8 + 6 unequal charges on the sphere S² with the long-range repulsion −r

14 classical particles lie on the unit sphere in ℝ³: 8 of kind A with charge q = 1 and 6 of kind B with charge q = 6. A pair at chord distance r has the energy qq′ times −r. Enclose the lowest total energy E₀.

Bounds are rounded outwards (lower ones down, upper ones up). Unless stated otherwise, gaps come from the printed bounds.

With t = x·y = 1 − r²/2, two unit charges have f(t) = −(2 − 2t)^(1/2). The zonal polynomials of S² are P₁ = t, P₂ = (3t² − 1)/2, P₃ = (5t³ − 3t)/2, P₄ = (35t⁴ − 30t² + 3)/8, … By the addition theorem, Σ_ij z_i z_j P_k(t_ij) ≥ 0 for any weights z.

First take z = q. Then any h = Σ c_k P_k ≤ f with c₁, c₂, … ≥ 0 gives E₀ ≥ [1936c₀ − 224h(1)]/2, as Σq = 44 and Σq² = 224. That is the Delsarte–Yudin problem for M = 121/14 ≈ 8.643 equal particles. If their low multipoles vanished, a particle's partners would have Σ t^j = M⟨t^j⟩ − 1, with the uniform average ⟨t^j⟩, that is −1, 1.881, −1, 0.7286, … The best h of degree m touches f at the nodes t of their Gauss or Radau rule, with weights w, and proves 112 Σ w f. The table uses the unrounded t and w.
m | t (w) | f(t) | lower bound
1 | −0.131 (7.64) | −1.504 | −1287.4
2 | −1 (1.78), 0.133 (5.87) | −2.000, −1.317 | −1263.42
3 | −0.701 (3.16), 0.271 (4.49) | −1.845, −1.208 | −1259.05

A single h touches f at the same t for all pairs, whatever their charges. Instead give pairs of the kinds a and b their own h_ab = c_ab + Σ G_k[a, b] P_k ≤ f. If the matrices G_k are positive semidefinite, each multipole term T_k = ½ Σ_ij q_i q_j G_k[a_i, a_j] P_k(t_ij) is nonnegative, and E is a constant plus Σ_pairs qq′(f − h_ab) + Σ T_k. A certificate of degree 4, checked in interval arithmetic, is
h_AA = −1.34381 + 0.7918 P₁ + 0.1746 P₂ + 0.0758 P₃ + 0.0368 P₄
h_AB = −1.34667 + 0.7662 P₁ + 0.1431 P₂ + 0.0396 P₃ + 0.0061 P₄
h_BB = −1.35625 + 0.7415 P₁ + 0.1173 P₂ + 0.0209 P₃ + 0.0011 P₄
The G_k pass an exact positivity test, with determinants 5.7×10⁻⁵, 3.0×10⁻⁶, 1.6×10⁻⁵, 3.3×10⁻⁶. The constant is qq′c_ab for each pair, less ½q² Σ_k G_k[a, a] for each particle:
E₀ ≥ 28 × (−1.34381) + 288 × (−1.34667) + 540 × (−1.35625) − 4 × 1.079 − 108 × 0.8808 = −1257.28504.

Semidefinite programs give the best certificates. The middle columns are the dual optimum's nearest shell with at least 0.05 partners, as t (partners), and are uncertified.
degree | A around A | A around B | B around B | lower bound | seconds
1 | 0.079 (7) | −0.046 (8) | −0.187 (5) | −1286.6 | 0.08
2 | 0.444 (6.64) | 0.256 (5.71) | 0.035 (4) | −1262.47 | 0.1
4 | 0.792 (4.6) | 0.417 (3.84) | 0.12 (3.47) | −1257.234 | 0.2
5 | 0.818 (3.75) | 0.449 (3.69) | 0.108 (3.54) | −1257.086 | 0.2
6 | 0.849 (3.07) | 0.47 (3.49) | 0.121 (3.38) | −1256.867 | 0.2
10 | 0.878 (2.69) | 0.483 (2.85) | 0.13 (3.42) | −1256.783 | 0.3
18 | 0.876 (2.72) | 0.484 (2.83) | 0.13 (3.41) | −1256.783 | 0.6

The best of 800 numerical descents (point group C2) has its nearest pairs in these ranges (up to four in a row).
pairs | t (partners) | energy of all such pairs
A around A | 0.9 to 0.81 (1.75), 0.75 (0.5), 0.56 (0.5), 0.47 (0.5) | −31.7220
A around B | 0.56 to 0.5 (3), 0.32 (0.33), 0.07 to 0.05 (0.67), −0.1 (0.33) | −408.0446
B around B | 0.14 to 0.13 (3), −0.33 (0.67), −0.42 (0.33), −0.93 to −0.94 (1) | −816.8863
So −1256.783 ≤ E₀ ≤ −1256.652. Relative to the correlation energy (the 115.3 saved over random positions), the gap is 2.1% with a single h of degree 3, and with matrices 26% at degree 1, 5.0% at 2, 0.50% at 4, 0.38% at 5, 0.19% at 6, 0.11% at 10 and 0.11% at 18.

From unrounded values, the last gap comes from f − h on BB pairs (36%), f − h on AB pairs (15%), f − h on AA pairs (15%), T₇ (10%) and other terms, each no larger (24% in all). In the degree-18 certificate, the top eigenvectors of G₁, G₂, …, times the charges, weight a B 5.77, 4.76, 2.98, 0.8, −0.68, −1.38 times as much as an A, against the charge ratio 6.